Partition function of an Ising spin glass on a bipyramid over a 9-gon

Spins σ = ±1 on sites a to k have H = −ΣJσσ′ over 27 bonds.
J = 1: ac, ad, ae, ag, ah, ai, bc, bk, cd, ck, de, dk, ef, ek, fg, fk, gh, gk, hi, hk, ij, ik, jk
J = −1: ab, af, aj, bj
Bound ln Z at kT = 2.

Bounds are rounded outwards (lower ones down, upper ones up), and the gaps between them come from the printed numbers.

As a trial state, keep only the tree ah, bc, ck, dk, ek, fk, gk, hk, ij, ik. Correlations multiply along it, with t = tanh(1/2) = 0.4621, so the other bonds' J⟨σσ⟩ are: ab via hkc, −t⁴; ac via hk, t³; ad via hk, t³; ae via hk, t³; af via hk, −t³; ag via hk, t³; ai via hk, t³; aj via hki, −t⁴; bj via cki, −t⁴; bk via c, t²; cd via k, t²; de via k, t²; ef via k, t²; fg via k, t²; gh via k, t²; hi via k, t²; jk via i, t². Gibbs–Bogoliubov adds (8t² + 4t³ − 3t⁴)/T to 11 ln 2 + 10 ln cosh(1/2), so ln Z ≥ 9.808. Retuning the tree's correlations gives 11.562, with hk moving most, to 0.995.

If a random tree contains each bond with probability ρ, then H is the mean of tree models with couplings J/ρ, and convexity bounds ln Z from above. With the three trees
ab, ae, aj, cd, ck, ek, fg, gk, hi, hk
ac, ad, af, ag, ai, bj, ef, gh, ik, jk
ah, bc, bk, de, dk, fg, fk, hk, ij, ik
equally likely, ln Z ≤ 11 ln 2 + 8 ln cosh(3/2) + 2 ln cosh(3/4) ≤ 14.985. Over all 632,025 spanning trees, ρ is the effective resistance: about 0.34 on ab, ac, ad, ae, af, ag, ah, ai, aj, bk, ck, dk, ek, fk, gk, hk, ik, jk; 112/265 on bc, bj, cd, de, ef, fg, gh, hi, ij. The unrounded values give 14.865.

Any n sites can hold Σρ ≤ n − 1, and within that limit the best ρ evens out |J|/ρ. The densest part is the whole graph, with Σ|J| = 27 for ten tree bonds. So ln Z ≤ 11 ln 2 + 10 ln cosh(27/20) ≤ 14.844, whatever the signs.

Splitting Z by the relative signs of some spins merges them into one, which feels the sum of their fields. Each line bounds one branch's ln Z with its own best ρ, after any constant ΣJσσ′/T among the merged spins.
a = k: field 2c + 2d + 2e + 2g + 2h + 2i; 10 ln 2 + 6 ln cosh(4/3) + ln cosh(1) + 2 ln cosh(3/4) ≤ 12.126
a = −k: field −2b − 2f − 2j; 10 ln 2 + 2 ln cosh(5/4) + ln cosh(1) + 6 ln cosh(2/3) ≤ 9.882
a = k = f: field 2c + 2d + 3e + 3g + 2h + 2i; 9 ln 2 + 6 ln cosh(3/2) + 2 ln cosh(3/4) ≤ 11.88750
a = k = −f: field 2c + 2d + e + g + 2h + 2i; 9 ln 2 + 4 ln cosh(5/4) + 2 ln cosh(1) + 2 ln cosh(3/4) ≤ 10.16539
a = −k = f: field −2b + e + g − 2j; −1 + 9 ln 2 + 2 ln cosh(5/4) + 6 ln cosh(2/3) ≤ 7.75471
a = −k = −f: field −2b − e − g − 2j; 1 + 9 ln 2 + 2 ln cosh(5/4) + 6 ln cosh(2/3) ≤ 9.75471
a = k = f = d: field 3c + 4e + 3g + 2h + 2i; 1 + 8 ln 2 + ln cosh(2) + 4 ln cosh(3/2) + 2 ln cosh(3/4) ≤ 11.809
a = k = f = −d: field c + 2e + 3g + 2h + 2i; −1 + 8 ln 2 + 3 ln cosh(3/2) + ln cosh(1) + 3 ln cosh(2/3) ≤ 8.168
a = k = −f = d: field 3c + 2e + g + 2h + 2i; 1 + 8 ln 2 + ln cosh(3/2) + 2 ln cosh(5/4) + 2 ln cosh(1) + 2 ln cosh(3/4) ≤ 10.057
a = k = −f = −d: field c + g + 2h + 2i; −1 + 8 ln 2 + 2 ln cosh(5/4) + ln cosh(1) + 3 ln cosh(2/3) ≤ 6.873
a = −k = f = d: field −2b + c + 2e + g − 2j; −1 + 8 ln 2 + 2 ln cosh(5/4) + 2 ln cosh(1) + 3 ln cosh(2/3) ≤ 7.307
a = −k = f = −d: field −2b − c + g − 2j; −1 + 8 ln 2 + 2 ln cosh(5/4) + ln cosh(1) + 3 ln cosh(2/3) ≤ 6.873
a = −k = −f = d: field −2b + c − g − 2j; 1 + 8 ln 2 + 2 ln cosh(5/4) + ln cosh(1) + 3 ln cosh(2/3) ≤ 8.873
a = −k = −f = −d: field −2b − c − 2e − g − 2j; 1 + 8 ln 2 + 2 ln cosh(5/4) + 2 ln cosh(1) + 3 ln cosh(2/3) ≤ 9.307
The table sums Z over these branches and those of further splits, giving each its own retuned tree for the lower bound. The spins are picked greedily for the upper bound, in an untimed search. Gaps are relative to ln Z − 11 ln 2, which by enumeration is 4.146.
spins merged | ln Z ≥ | ln Z ≤ | gap | time
ak | 11.627 | 12.227 | 14% | 0.08 s
akf | 11.645 | 12.160 | 12% | 0.1 s
akfd | 11.656 | 12.117 | 11% | 0.3 s
akfdh | 11.667 | 12.074 | 9.8% | 0.4 s
akfdhb | 11.748 | 12.038 | 7.0% | 0.6 s
akfdhbi | 11.771 | 11.772 | 0.024% | 0.09 s

Of 18 rings of 3 bonds, abc, abj, aef, afg, aij and bjk are frustrated; of 54 rings of 4 bonds, 24 are frustrated. Enumeration gives the levels −19 (×6), −15 (×12), −13 (×2), −11 (×58), … and ln Z = 11.771. Bethe's choice ρ = 1 gives 10.868, which the bounds already show to be too low. At other temperatures, without branching, ln Z is bounded as follows.
T | tree ≥ | exact | reweighted ≤
8 | 7.72 | 7.85 | 8.19
4 | 8.21 | 8.59 | 9.75
1 | 20.59 | 20.83 | 27.74
1/2 | 39.40 | 39.79 | 54.70